Interstitial ordering on the stacked triangular lattice, with a hard core, V₄ and V₅

The infinite stacked triangular lattice consists of the integer points (x, y, z), with metric R² = x² + xy + y² + 2z². Each site has an occupation n = 0 or 1, and H = Σ V nᵢnⱼ, counting each pair once, with couplings labelled by symmetry class. No two particles may form a pair of class 1, 2, 3 or 3′. The particles model guest atoms in the galleries of a layered host, ignoring any lower symmetry of the host.

class | R² | example | pairs per site
1 | 1 | (0,0,0) to (1,0,0) | 3
2 | 2 | (0,0,0) to (0,0,1) | 1
3 | 3 | (0,0,0) to (1,0,1), Δz = ±1 | 6
3′ | 3 | (0,0,0) to (1,1,0), Δz = 0 | 3
4 | 4 | (0,0,0) to (2,0,0) | 3
5 | 5 | (0,0,0) to (1,1,1) | 6

Bound the least energy per site E₀ at each filling θ from 0 to close packing, for (V₄, V₅) = (8, −5), (12, 7) and (5, 1).

With spatial averages θ = ⟨n⟩ and P = ⟨nᵢnⱼ⟩, the energy per site is E = 3V₄P₄ + 6V₅P₅. An inequality that holds in every state of a small cluster can be averaged over all the cluster's symmetry images. That makes it a linear constraint on these moments in any configuration, periodic or not. Below, a, b, c, … are the values on a cluster's sites, in order, and brackets give the classes of their pairs. Coexisting domains of two structures attain the chord between their points (θ, E). Kanamori's method proves a chord to be E₀ by writing E minus the chord as a sum of nonnegative terms.

For (8, −5), E = 24P₄ − 30P₅. A search of periodic cells suggests these structures, with moments (θ, P₄, P₅):
I: the empty lattice; (0, 0, 0); E = 0
II: particles only at (0,0,0), with periods (2,−1,−1), (1,1,1), (1,−2,1) (9-site cell); (1/9, 0, 1/18); E = −5/3
III: particles only where 3x + y + 4z ≡ 0 mod 8 (8-site cell); (1/8, 0, 1/24); E = −5/4

On the triangle a (0,1,0), b (1,2,0), c (2,0,1) [ab excluded; ac, bc in class 5], the integer N = a+b−c has ⟨N⟩ = θ and ⟨N²⟩ = 3θ − 4P₅, so N(N−1) ≥ 0 gives L₁ = θ − 2P₅ ≥ 0.
Chord I–II is exact, as E + 15θ = 15L₁ + 24P₄ ≥ 0.
On the 16-site cluster a (2,−1,0), b (0,0,0), c (1,0,0), d (2,0,0), e (0,1,0), f (1,1,0), g (2,1,0), k (0,2,0), l (1,2,0), m (1,0,1), o (2,0,1), p (0,1,1), r (1,1,1), s (2,1,1), t (0,2,1), u (1,2,1), add these lines, whose means follow the arrows:
  −(o + p) − 2(a + b + f + m + r) → −12θ
  2(ae + ag + bd + bk) − (ot + ps) − 2(cl + dk + eg) → 0, in class 4
  2(ar + br) − (dp + eo + lo + lp) − 2(cs + ct + du + eu + gt + ks) → −12P₅
  2(ap + as + bo + bt) − (gp + ko) − 2(cu + dt + es) → 0, in a further class 6, with R² = 6
Over 75 allowed states the least sum is −2, so L₂ = 1 − 6θ − 6P₅ ≥ 0.
Chord II–III is exact, as E − (30θ − 5) = 5L₂ + 24P₄ ≥ 0.
On a (1,−1,0), b (2,−1,0), c (0,0,0), d (1,0,0), e (2,0,0), f (0,1,0), g (1,1,0), k (0,0,1), l (1,0,1), m (0,1,1), o (1,1,1), add:
  2b − (a + c + d + e + f + g + k + l + m + o) → −8θ
  ag + ce − 2bf → 0, in class 4
  am + co + em + gk − 2(bk + bo) → 0, in class 5
  ao + ek − 2bm → 0, in class 6
Over 24 allowed states the least sum is −1, so L₃ = 1 − 8θ ≥ 0.
Also 1/8 − θ = (1/8)L₃, so III is close-packed.

So at chemical potential μ the ground state has θ = 1/9 for −15 < μ < 30. A linear program at fixed θ also bounds E₀, starting from the range that the one-site moment leaves each term alone (Fréchet's inequalities). The table gives its bound at the θ of II and III as larger clusters are admitted, and the worst gap there, relative to |E| = 5/3 of II.

θ | 1/9 | 1/8 | gap
each term alone (Fréchet) | −10/3 | −15/4 | 150%
plus L on ≤ 3 sites | −5/3 | −15/8 | 38%
plus L on ≤ 11 sites | −5/3 | −15/8 | 38%
plus L on ≤ 16 sites | −5/3 | −5/4 | 0

For (12, 7), E = 36P₄ + 42P₅. The candidates are:
I: θ = 0, E = 0
IV: particles only at (0,0,0), with periods (2,0,1), (0,2,−1), (−2,2,1) (12-site cell); (1/12, 0, 0); E = 0
V: particles only at (0,0,0), with periods (2,0,0), (0,2,1), (0,2,−1) (8-site cell); (1/8, 1/24, 0); E = 3/2

Chord I–IV is exact, as E = 36P₄ + 42P₅ ≥ 0.
On a (1,−1,0), b (2,−1,0), c (0,0,0), d (1,0,0), e (2,0,0), f (−1,1,0), g (0,1,0), k (1,1,0), l (2,1,0), m (−1,2,0), o (0,2,0), p (1,2,0), r (1,−1,1), s (2,−1,1), t (0,0,1), u (1,0,1), v (2,0,1), w (0,1,1), β (1,1,1), γ (2,1,1), ζ (0,2,1), η (1,2,1), add:
  −(a + b + c + e + l + o + p + r + t + u + β + ζ + η) − 2(d + g + k + v + w) → −23θ
  2(bg + gl + rβ + uη) + af + ak + ce + dm + dp + eo + fk + mp + sw + tv + tζ + vζ + wγ → 21P₄
  2(er + eη + gv) + av + aw + bt + bβ + cs + dζ + ew + fζ + gr + gη + kt + lu + lζ + mt + oγ + pv + pw − (fu + mβ) → 21P₅
  bw + cv + dη + kr + lw + ov − (bγ + fr + fβ + ls + mu + mη) → 0, in class 6
  am + fp − (ef + em) → 0, in a further class 7, with R² = 7
  bη + fη + lr + mr − (aγ + cγ + os + ps) → 0, in a further class 9, with R² = 9
Over 285 allowed states the least sum is −2, so L₄ = 2 − 23θ + 21P₄ + 21P₅ ≥ 0.
On a (0,−1,0), b (1,−1,0), c (2,−1,0), d (−1,0,0), e (0,0,0), f (1,0,0), g (2,0,0), k (−1,1,0), l (0,1,0), m (1,1,0), o (−1,2,0), p (0,2,0), r (0,−1,1), s (1,−1,1), t (2,−1,1), u (−1,0,1), v (0,0,1), w (1,0,1), β (2,0,1), γ (−1,1,1), ζ (0,1,1), η (1,1,1), κ (−1,2,1), ξ (0,2,1), add:
  −(a + p + r + ξ) − 2(b + c + g + k + m + s + t + β + γ + η) − 4(e + f + l + v + w + ζ) → −48θ
  4(df + fo + uw + wκ) + 3(cl + eg + tζ + vβ) + 2(al + bk + bm + ep + km + rζ + sγ + sη + vξ + γη) → 48P₄
  4(bu + ds + mκ + oη) + 3(bβ + cη + gs + mt) + 2(aγ + bζ + cv + et + eη + fγ + gζ + kr + kw + kξ + ls + lβ + mv + pγ) + aw + fr + fξ + pw → 60P₅
  2(cζ + eβ + gv + lt) + aζ + eξ + lr + pv − (at + cr + gξ + pβ) − 4(dκ + ou) → 0, in class 6
  2(cd + go + tu + βκ) + ag + cp + rβ + tξ − (am + bp + rη + sξ) − 2(bo + dm + sκ + uη) → 0, in class 7
  2(cu + dt + gκ + oβ) + aβ + cξ + gr + pt − (aη + bξ + mr + ps) − 2(bκ + dη + mu + os) → 0, in class 9
Over 403 allowed states the least sum is −4, so L₅ = 1 − 12θ + 12P₄ + 15P₅ ≥ 0.
Chord IV–V is not proved: E − (36θ − 94/31) = (12/31)L₄ + (70/31)L₅ + (24/31)P₄ ≥ 0 falls 1/31 short, at moments (3/31, 0, 1/93) for which no structure was found.
At θ = 1/8 the linear program's bound, with Fréchet's inequalities always kept, drops from 3/2 to 7/5 without L₄. No other single L matters there.

For (5, 1), E = 15P₄ + 6P₅. The candidates are:
I: θ = 0, E = 0
IV: θ = 1/12, E = 0
III: θ = 1/8, E = 1/4

Chord I–IV is exact, as E = 15P₄ + 6P₅ ≥ 0.
Chord IV–III is not proved: E − (6θ − 16/31) = (6/31)L₄ + (4/31)L₅ + (291/31)P₄ ≥ 0 falls 1/62 short, at moments (3/31, 0, 1/93) for which no structure was found.
At θ = 1/8 the linear program's bound drops from 1/4 to 1/5 without L₄. No other single L matters there.

The searches whose results were kept took 0.9 s, with candidate clusters and inequalities already listed.